Bounds on the spin states of a tetrahedral d³ complex

The cluster has eight orbitals and nine electrons, with model parameters in eV:
- ion A: orbitals xz, yz, xy, z² and x²−y² at ε = −0.8, with xz, yz and xy raised by 1.5; U = 4, J = 0.8
- ligand L: orbitals xz, yz and xy at ε = 0; no interaction
Each atom has Σ εᵢnᵢ + U Σ nᵢ↑nᵢ↓, plus Kanamori's (U − 5J/2)nᵢnⱼ − 2J Sᵢ·Sⱼ + J(c†ᵢ↑c†ᵢ↓cⱼ↓cⱼ↑ + h.c.) for each pair of its orbitals. The hopping −t Σσ (c†ᵢσ cⱼσ + h.c.) has t = 1.5 for A(xz)–L(xz), A(yz)–L(yz) and A(xy)–L(xy). Ligand orbitals are named after the d orbitals whose symmetry they share.

E(S) is this finite model's lowest energy with total spin S, measured from 3.9 eV, the rounded minimum without hopping. Which spin is lowest, and how much of the Hilbert space does a proof need?

Bounds are rounded outwards (lower ones down, upper ones up, after a tiny safety margin that can shift even round values). Differences and percentages come from the printed numbers.

Write n(s) for an atom with n electrons and spin s. The atomic multiplets used below are
- A: 3(3/2) at 3.9; 3(1/2) at 5.215 and 7.8; 4(2) at 9.4; 4(1) at 11.589, 12.6 and 15; 4(0) at 13.189; 5(5/2) at 16.5; 5(3/2) at 19.6, 20.5 and 22.1; 5(1/2) at 22
- L: 0 for any filling

Sort the states of spin S into classes by the multiplet on each atom. If a state's parts have lengths xₖ, then ⟨H⟩ ≥ Σ fₖxₖ² − 2Σ τₖₗxₖxₗ, where fₖ is class k's atomic energy and τₖₗ, for l < k, is the norm of the hopping between two classes. So this comparison matrix's lowest eigenvalue bounds E(S) from below. H also conserves the parity of the electron count in each of {A(xz), L(xz)}, {A(yz), L(yz)}, {A(xy), L(xy)}, A(z²) and A(x²−y²), so each parity sector can have its own matrix, and E(S) is at least the least of their bounds. Numerically a lowest state lies in (even, even, even, even, odd) for S = 1/2 and (even, even, odd, odd, odd) for S = 3/2 and 5/2. There the matrix has 33 classes for S = 1/2, 21 classes for S = 3/2 and nine classes for S = 5/2, of which the table lists the main ones.

class | A L | f | τ to earlier rows, S = 1/2 | τ to earlier rows, S = 3/2 | τ to earlier rows, S = 5/2 | x² at the bound, S = 3/2 | true weight
1 | 3(3/2) 6(0) | 0 | no such state | – | no such state | 0.796 | 0.811
2 | 3(1/2) 6(0) | 1.315 | – | no such state | no such state | – | –
3 | 3(1/2) 6(0) | 3.9 | – | no such state | no such state | – | –
4 | 4(2) 5(1/2) | 5.5 | no such state | 2.37 to 1 | – | 0.128 | 0.125
5 | 4(1) 5(1/2) | 7.689 | 3.14 to 2, 0.345 to 3 | no such state | no such state | – | –
6 | 4(1) 5(1/2) | 8.7 | no such state | 2.21 to 1 | no such state | 0.054 | 0.047
7 | 4(0) 5(1/2) | 9.289 | 1.81 to 2, 0.199 to 3 | no such state | no such state | – | –
8 | 4(1) 5(1/2) | 11.1 | no such state | 0.866 to 1 | no such state | 0.006 | 0.005
9 | 5(5/2) 4(0) | 12.6 | no such state | no such state | 1.50 to 4 | – | –
10 | 5(5/2) 4(1) | 12.6 | no such state | 2.32 to 4 | 1.77 to 4 | 0.004 | 0.004
11 | 5(3/2) 4(1) | 15.7 | 3.40 to 5 | no such state | no such state | – | –
12 | 5(3/2) 4(1) | 16.6 | no such state | 1.12 to 4, 2.28 to 6 | 1.84 to 4 | 0.003 | 0.002
13 | 5(1/2) 4(0) | 18.1 | 2.33 to 5, 1.85 to 7 | no such state | no such state | – | –
14 | 5(3/2) 4(1) | 18.2 | no such state | 0.650 to 4, 1.28 to 6, 1.58 to 8 | 1.06 to 4 | 0.001 | 0.0006
the rest | … | … | … | … | … | 0.008 | 0.005

With their entries unrounded, the whole matrices' lowest eigenvalues are at least −0.565, −1.597 and 4.396. Next, keep all states below a cut in f. Alone they give an upper bound. Keeping their coupling to the rest, whose own block is replaced by floors from its comparison matrix, gives a lower bound. For S = 3/2 the cuts keep 3, 9, 19, 94 and 217 of 1344 states. The last row is a verified diagonalization, and the others took 45 s in all.

method | E(1/2) | E(3/2) | E(5/2)
classes by charge alone | ≥ −0.651 | ≥ −1.861 | ≥ 4.606
classes by multiplet | ≥ −0.594 | ≥ −1.654 | ≥ 4.158
classes by multiplet and parity | ≥ −0.565 | ≥ −1.597 | ≥ 4.396
cut at 1 eV | ≥ −0.565 | [−1.597, 0.001] | ≥ 4.396
cut at 3 eV | [−0.565, 1.315] | [−1.597, 0.001] | ≥ 4.396
cut at 6 eV | [−0.565, 1.315] | [−1.597, −0.881] | [4.396, 5.501]
cut at 10 eV | [−0.565, −0.269] | [−1.597, −1.312] | [4.578, 5.501]
cut at 16 eV | [−0.534, −0.373] | [−1.548, −1.405] | [4.746, 5.082]
all states | [−0.5108, −0.5107] | [−1.5317, −1.5316] | [4.7737, 4.7738]

For S = 3/2 the multiplet bound in the sector shown misses the last row's upper end by 0.0654 eV, or 4.3% of |E(3/2)|, which measures the gain from hopping. Making the true state's couplings between classes all negative changes nothing, so the slack comes from its parts not attaining the norms and floors. Finer classes needn't help: for S = 5/2, splitting the charge classes by multiplet lowers the bound. The ground state is a quartet, as the same diagonalization puts the spins not shown at or above 12.44 eV, and the doublet is 1020.8 to 1021.0 meV higher. Given its upper bound, the rows down to classes by charge alone already exclude the other spins shown.

With every hopping scaled, the bound by multiplet and parity and a numerical eigenvector give these brackets.

factor | E(1/2) | E(3/2) | E(5/2) | width/|E(3/2)|
0.25 | [1.19260, 1.19287] | [−0.10292, −0.10260] | [5.428, 5.453] | 0.31%
0.5 | [0.8302, 0.8342] | [−0.4089, −0.4040] | [5.215, 5.314] | 1.2%
1.5 | [−2.749, −2.521] | [−3.482, −3.212] | [3.126, 3.933] | 8.4%
2 | [−5.589, −5.020] | [−5.968, −5.297] | [1.498, 2.848] | 13%